12 repelling beads joined by 18 springs

Classical beads a to l move in three dimensions. Each of the springs ab, al, bc, bf, bk, cd, cl, de, dg, dj, ef, fg, gh, hi, hk, hl, ij, jk has the energy r²/2, and each of the 66 pairs of beads adds 1/r, r being their distance. Springs can cross. Enclose the lowest energy E₀.

Bounds are rounded outwards (lower ones down, upper ones up), the best c down, and energies in other dimensions up. Unless stated otherwise, gaps come from the printed bounds.

For any w > 0, 1/r ≥ m(w) − wr²/2 with m = (3/2)w^(1/3), and equality at w = 1/r³. Giving each pair a weight w leaves Σ m(w) plus a quadratic form in the positions, with the matrix Ω = L − L(w), where L is the springs' graph Laplacian and L(w) that of the weights. So Ω ⪰ 0 proves E₀ ≥ Σ m(w).

Equal weights. The degrees are 2, 4, 3, 4, 2, 3, 3, 4, 2, 3, 3, 3, and det(λ − L) = λ(λ − 1)²(λ − 3)²(λ − 4)(λ² − 8λ + 13)³. Its lowest nonzero root, 1, must cover the eigenvalue 12w of L(w), so w = 0.08333 (rounded down) and E₀ ≥ 43.24.

Paths. There are 18, 33, 15 pairs at graph distances D = 1, 2, 3. Try w = c/D³. By Cauchy–Schwarz a pair's r² is at most D times the sum of r² along a shortest path, so it loads each spring there by c/D², shared equally among such paths. The loads, divided by c, are
bf dj hl: 1 + 5/4 + 3/9 = 2.5833
bk cd gh: 1 + 5/4 + (17/6)/9 = 2.5648
ab de hi: 1 + 3/4 + (10/3)/9 = 2.1204
bc dg hk: 1 + 4/4 + (5/6)/9 = 2.0926
cl fg jk: 1 + 3/4 + (8/3)/9 = 2.0463
al ef ij: 1 + 2/4 + (7/3)/9 = 1.7593
Loads up to 1 keep Ω ⪰ 0, so c ≈ 0.3871. The unrounded c gives m ≈ 1.0932, 0.5466, 0.3644 and E₀ ≥ 43.18. Testing Ω directly allows c = 0.5327, for 48.03.

Free weights. E is convex in the Gram matrix of the beads, so its minimum in 11 dimensions is easy to find, and its unrounded distances give the best w, here rounded down.
pairs | D | r | w | m | r in 3D
ab de hi | 1 | 1.360 | 0.397 | 1.1024 | 1.34–1.38
al ef ij | 1 | 1.234 | 0.531 | 1.2147 | 1.17–1.26
bc dg hk | 1 | 1.239 | 0.525 | 1.2101 | 1.02–1.32
bf dj hl | 1 | 1.529 | 0.279 | 0.9802 | 1.48–1.60
bk cd gh | 1 | 1.532 | 0.278 | 0.9790 | 1.55–1.76
cl fg jk | 1 | 1.318 | 0.436 | 1.1374 | 1.23–1.49
ac eg ik | 2 | 1.801 | 0.171 | 0.8326 | 1.66–1.88
af ej il | 2 | 2.709 | 0.0502 | 0.5533 | 2.70–2.79
ah be di | 2 | 2.432 | 0.0695 | 0.6167 | 2.35–2.56
ak ce gi | 2 | 2.338 | 0.0782 | 0.6414 | 2.29–2.48
bd bh dh | 2 | 1.975 | 0.129 | 0.7579 | 1.89–2.11
bg ch dk | 2 | 1.911 | 0.143 | 0.7844 | 1.59–2.14
bj dl fh | 2 | 2.486 | 0.065 | 0.6031 | 2.54–2.72
bl df hj | 2 | 1.587 | 0.25 | 0.9449 | 1.36–1.68
cf gj kl | 2 | 1.933 | 0.138 | 0.7751 | 1.47–2.05
cg ck gk | 2 | 1.906 | 0.144 | 0.7862 | 1.40–2.15
cj fk gl | 2 | 2.301 | 0.082 | 0.6517 | 2.28–2.49
ad bi eh | 3 | 3.085 | 0.034 | 0.4859 | 3.17–3.21
ae ai ei | 3 | 3.658 | 0.0204 | 0.4099 | 3.67–3.86
ag ci ek | 3 | 2.881 | 0.0417 | 0.5202 | 2.85–3.03
aj el fi | 3 | 3.413 | 0.0251 | 0.4392 | 3.48–3.66
fj fl jl | 3 | 2.671 | 0.0524 | 0.5613 | 2.69–2.87
Ω has the diagonal 0.562, 1.702, 0.819, 1.702, 0.562, 1.039, 0.819, 1.702, 0.562, 1.039, 0.819, 1.039, and exact elimination finds only the positive pivots 0.562, 1.05, 0.686, 0.987, 0.264, 0.282, 0.112, 0.05, 0.01, 0.009, 0.003. So E₀ ≥ 50.96. Weights of 14 digits (0.01 s) give 50.99, and with the best of 150 descents in 3D,
50.99 ≤ E₀ ≤ 51.49.

Relative to the upper bound, the gap is 16% with equal weights, 16% with paths, 6.7% with the best c and 0.97% with free weights. The relaxed optimum spans 4 dimensions (numerically), with Σx² = 12.0, 12.0, 2.00, 2.00 along its principal axes. The trial has Σx² = 13.6, 12.4, 2.99. Of the gap, from unrounded values, 20.4% is the quadratic form Ω, and the tangents lose 79.6%, led by the rows of bc (17.6%), cg (17.3%) and cf (11.5%). The best energies found in 1D (68.40) and in 2D (52.82) obey the same bound.